Casimir inequalities for the spin-(½, 1, 1) Heisenberg double sawtooth chain

Each cell n ∈ ℤ has spins aₙ, bₙ and cₙ of lengths ½, 1 and 1 (ħ = 1), and

H = Σₙ [4 (aₙ·bₙ + aₙ·cₙ + bₙ·aₙ₊₁ + cₙ·aₙ₊₁) + aₙ·aₙ₊₁].

Bound the ground-state energy per cell, e, in exact rationals by adding angular momenta.

Bounds and percentage ranges are rounded outwards (lower ends down, upper ends up), but a fraction's decimal after ≈ is rounded to the nearest. The gap and percentages come from the printed bounds.

Averaged over n, let x = ⟨aₙ·bₙ + aₙ·cₙ + bₙ·aₙ₊₁ + cₙ·aₙ₊₁⟩/4 and y = ⟨aₙ·aₙ₊₁⟩, so that e = 16x + y. A block here is two groups of spins, with one coupling inside each and one between them. The pairs in a group of total length A add up to [A(A + 1) − Σs(s + 1)]/2, and groups of lengths A ≥ B have a scalar product in [−B(A + 1), AB]. A block's lowest level, averaged over its images under the lattice's symmetries, is a linear inequality on the means, and a linear program combines these.

Single bonds give x ≥ −1 and y ≥ −3/4, so e ≥ −16 − 3/4 = −67/4 = −16.75.

Blocks of three spins:
- a₁·(b₁ + c₁) ≥ −½×(2 + 1), so x ≥ −3/4 (the last optimum had −1).
- With a₁ + a₂ of length 0 or 1, b₁·(a₁ + a₂) + 2 a₁·a₂ is at least 0 − 3/2 = −3/2 or −2 + 1/2 = −3/2, so x + y ≥ −3/4 (was −7/4).
Then e = 15x + (x + y) ≥ −45/4 − 3/4 = −12. An optimal point is x = −3/4, y = 0.

Blocks of four spins:
- a₂·(b₁ + c₁ + b₂) ≥ −½×(3 + 1), so x ≥ −2/3 (was −3/4).
- With a₁ + a₂ of length 0 or 1, (a₁ + a₂)·(b₁ + c₁) + 3 a₁·a₂ is at least 0 − 9/4 = −9/4 or −3 + 3/4 = −9/4, so 4x + 3y ≥ −9/4 (was −3).
Then e = (44/3)x + (1/3)(4x + 3y) ≥ −88/9 − 3/4 = −379/36 ≈ −10.5278. An optimal point is x = −2/3, y = 5/36.

Blocks of five spins:
- a₂·(b₁ + c₁ + b₂ + c₂) ≥ −½×(4 + 1), so x ≥ −5/8 (was −2/3).
Then e = (44/3)x + (1/3)(4x + 3y) ≥ −55/6 − 3/4 = −119/12 ≈ −9.9167. An optimal point is x = −5/8, y = 1/12. Such blocks of six gain nothing in x and y alone.

Bring in the uncoupled p = ⟨bₙ·cₙ⟩, q = ⟨bₙ·cₙ₊₁ + cₙ·bₙ₊₁⟩/2, r = ⟨bₙ·bₙ₊₁ + cₙ·cₙ₊₁⟩/2 and t = ⟨aₙ·bₙ₊₁ + aₙ·cₙ₊₁ + bₙ·aₙ₊₂ + cₙ·aₙ₊₂⟩/4, which must cancel in the end:
- With a₁ + b₁ + c₁ + b₂ + c₂ of length ½, 3/2, 5/2, 7/2 or 9/2, 9 a₂·(a₁ + b₁ + c₁ + b₂ + c₂) + a₁·b₁ + a₁·c₁ + a₁·b₂ + a₁·c₂ + b₁·c₁ + b₁·b₂ + b₁·c₂ + c₁·b₂ + c₁·c₂ + b₂·c₂ is at least −43/4, −55/4, −63/4, −67/4 or −67/4, so 38x + 9y + 2p + 2q + 2r + 2t ≥ −67/4.
- With a₁ + b₁ + c₁ of length ½, 3/2 or 5/2, −5 b₂·(a₁ + b₁ + c₁) + 2 (a₁·b₁ + a₁·c₁ + b₁·c₁) is at least −5/2 − 4 = −13/2, −15/2 − 1 = −17/2 or −25/2 + 4 = −17/2, so 4x + 2p − 5q − 5r − 5t ≥ −17/2.
- b₁·c₁ ≤ 1×1, so p ≤ 1.
Then e = (58/5)x + (1/9)(38x + 9y + 2p + 2q + 2r + 2t) + (2/45)(4x + 2p − 5q − 5r − 5t) − (14/45)p ≥ −29/4 − 67/36 − 17/45 − 14/45 = −49/5 = −9.8. An optimal point is x = −5/8, y = 1/5, p = 1, q = 1, r = 1, t = −2/5.

All two-group blocks of up to six among seven consecutive spins (ordered a₁, b₁, c₁, a₂, …), with 9 unknowns, give e ≥ −9.7787 from 8 inequalities, a separate certificate that is not printed. The uncoupled p, q, r and t were picked with hindsight, by trying subsets of the means in this program's certificate.

From above, take products of blocks in which two groups at full length are coupled to their least total spin. The projection theorem gives the moments, and a bond between blocks has their product. Periods of 1, 2 and 3 cells were searched.
- Single spins, repeated every cell: point a₁ up and b₁, c₁ down. Then x = −1/2 and y = 1/4, so e ≤ −31/4 = −7.75.
- Pairs: nothing lower was found.
- Up to five spins, repeated every two cells: couple b₁ + c₁ + b₂ + c₂ (spin 4) with a₂ to total spin 7/2, pointing down, so that, for example, ⟨b₁·a₂⟩ = −5/8, ⟨bᶻ₁⟩ = −35/36 and ⟨aᶻ₂⟩ = 7/18; point a₁ up. Then x = (−4×35/72 − 4×5/8)/8 = −5/9 and y = 7/36, so e ≤ −313/36 ≈ −8.6944.

Numerically, weighted clusters of 9 spins certify e ≥ −9.720 (0.4 s for the best cluster tried), and a matrix-product state of bond dimension 32 certifies e ≤ −9.692 (1 s). The gap between the rational bounds −9.7787 (from all two-group blocks) and −313/36 is 1.084, about 11% of |e| ≈ 9.692. By the numerical bounds, the rational lower bound's own error is 5 to 8% of that gap.

The matrix-product state has x = −0.6184, y = 0.2024, p = 1.0000, q = 0.9502, r = 0.9502 and t = −0.3840 (uncertified). Its excess over −49/5 is the sum of each inequality's slack times its multiplier:

inequality | slack | multiplier | product
x ≥ −5/8 | 0.0066 | 58/5 | 0.0766
38x + 9y + 2p + 2q + 2r + 2t ≥ −67/4 | 0.1052 | 1/9 | 0.0117
4x + 2p − 5q − 5r − 5t ≥ −17/2 | 0.4444 | 2/45 | 0.0198
p ≤ 1 | 0.0000 | 14/45 | 0.0000

These products, from the rounded means, add up to 0.1081.

With coupling J on the y bonds, e = 16x + Jy. Keep to coupled pairs. Other blocks then matter too:
- a₂·(a₁ + a₃) ≥ −½×(1 + 1), so y ≥ −1/2.

J | optimal x, y | e ≥
0 to 12 | −5/8, 1/12 | −10 + (1/12)J
12 to 16 | −3/16, −1/2 | −3 − (1/2)J